Zero-point energy of ⁸⁵Rb¹²⁷I from local energies

The ¹Σ⁺ state of ⁸⁵Rb¹²⁷I, not rotating, is modelled in cm⁻¹ on the whole line by

H = −0.3314 d²/dx² + V, V = 13320y² − 700y³ + 900y⁴, y = 1 − e⁻ˣ < 1.

Here x = 1(r − 3.261) for a bond length r in Å, and the reduced mass 50.873 u gives the kinetic coefficient K = 0.3314. V was fitted to CCSD(T)/def2-TZVPP energies from 2.99 to 3.66 Å (rms error 0.3 cm⁻¹ about its unrounded minimum) and made to keep a single well outside that range; the rounded numbers define H.

Enclose the lowest eigenvalue E₀, and test the spectroscopic formulas for ⁸⁵Rb¹²⁷I against it. All claims are about this model, not about experiment.

Bounds, including any figure marked "at least", are rounded outwards (lower ones down, upper ones up). Slacks and percentages come from the printed numbers.

Expanding, V = 13320(x² − 1.053x³ + 0.7297x⁴ + …). Perturbation theory then gives levels Y₀₀ + ωₑ(v + ½) − ωₑxₑ(v + ½)², with ωₑ = 2√(0.3314·13320) = 132.8796147, ωₑxₑ = 0.3256521 and Dunham's constant Y₀₀ = 0.0103737.

A Morse curve D(y − η)² has levels (2v + 1)√(KD)(1 − η) − K(v + ½)². With D = 13186.6 and η = 4×10⁻⁵, V minus that curve is about −2.11×10⁻⁵ + 1.055y + 133.4y² − 700y³ + 900y⁴, which is at least −0.0021 (lowest at y = −0.004). So

E₀ ≥ √(0.3314·13186.6)·0.99996 − 0.3314/4 − 0.0021 ≥ 66.018.

For A = d/dx + W(y), H = K A†A + U with U = V − KW² + K(1 − y)dW/dy, so E₀ ≥ min U. A linear W repeats the Morse comparison. A term wy² in W would cancel the −700y³ at w ≈ −5.27, and keeps U bounded below for |w| < √(900/0.3314) = 52.1. Take

W = −0.52625 + 200.53y − 5.26y²,
U ≈ 66.3639 + 0.002593y − 4.698y² − 0.8866y³ + 890.8y⁴.

U has minima 66.3577 at y = −0.051 and 66.3577 at y = 0.052, so E₀ ≥ 66.357. That removes 97% of the Morse bound's slack. It is still 0.012 under the best upper bound below, 66.36872500. In an uncertified grid solution the discarded K⟨A†A⟩ accounts for under 10⁻⁵ cm⁻¹, and the rest is the mean of U above the bound.

From above, take φ = exp(−200.06x − 200.6e⁻ˣ). Integrating by parts, 401.2⟨yⁿ⁺¹⟩ = (1.08 − n)⟨yⁿ⟩ + n⟨yⁿ⁻¹⟩, so ⟨y⟩ = 0.002692, ⟨y²⟩ = 0.0024930592, ⟨y³⟩ = 7.702×10⁻⁶ and ⟨y⁴⟩ = 1.8605×10⁻⁵. The kinetic energy is 0.3314·200.06/2, and

E₀ ≤ ⟨H⟩ ≈ 33.149942 + 33.207549 − 0.005392 + 0.016745, at most 66.36885.

The local energy Hφ/φ ≈ 66.3822 + 5.318y − 15.66y² − 700y³ + 900y⁴ has variance σ² = 0.048612. Also V ≥ 13180y², which puts E₁ above 197.5. Temple's inequality, E₀ ≥ ⟨H⟩ − σ²/(E₁ − ⟨H⟩), then lowers ⟨H⟩ by 0.048612/(197.5 − 66.36885) ≈ 0.000371, to E₀ ≥ 66.36847.

Now multiply φ by a polynomial F(y). Any positive ψ gives Barta's bound E₀ ≥ min Hψ/ψ, which is the factorization with W = −ψ′/ψ; a linear program chooses F for it. Temple's bound uses the F of lowest energy (Ritz's). Each slack is the distance below 66.36872500, relative to the anharmonic shift |E₀ − ωₑ/2| = 0.0711.

degree ≤ | Barta | slack | Temple | slack | Ritz (upper) | time
0 | 29.352 | 52100% | 66.36847 | 0.36% | 66.36885 | 300 ms
2 | 65.420 | 1330% | 66.36847 | 0.36% | 66.36885 | 400 ms
4 | 66.3596 | 13% | 66.36872499 | 1.4×10⁻⁵% | 66.36872501 | 500 ms
6 | 66.368711 | 0.020% | 66.36872499 | 1.4×10⁻⁵% | 66.36872500 | 800 ms
8 | 66.36872425 | 0.0011% | 66.36872499 | 1.4×10⁻⁵% | 66.36872500 | 1.2 s

Barta's certificate for degree ≤ 4 is F = 1 − 0.01387y + 0.028y² + 1.764y³ + y⁴. Its local energy dips to 303 at y = −1.173, 66.35970 at y = −0.049 and 66.35977 at y = 0.050, while φ has an rms width of 0.050 in y. Sturm's theorem shows that neither F nor (H − 66.3596)(Fφ)/φ has a root with y ≤ 1.

Barta's bound passes Temple's for φ alone at degree 6. For ⁸⁵Rb¹²⁷I the best enclosure is 66.36872499 ≤ E₀ ≤ 66.36872500 cm⁻¹. Hence ωₑ/2 = 66.4398 is too high by at least 0.071, ωₑ/2 − ωₑxₑ/4 = 66.3584 is too low by at least 0.010 and ωₑ/2 − ωₑxₑ/4 + Y₀₀ = 66.3687680 is too high by at least 4.3×10⁻⁵.

Gaps and ratios use the printed bounds unless stated. Intermediate decimals and uncertified values are each rounded from full precision. The final lower bound is the table's at degree 4, and the worked certificates are lower rungs.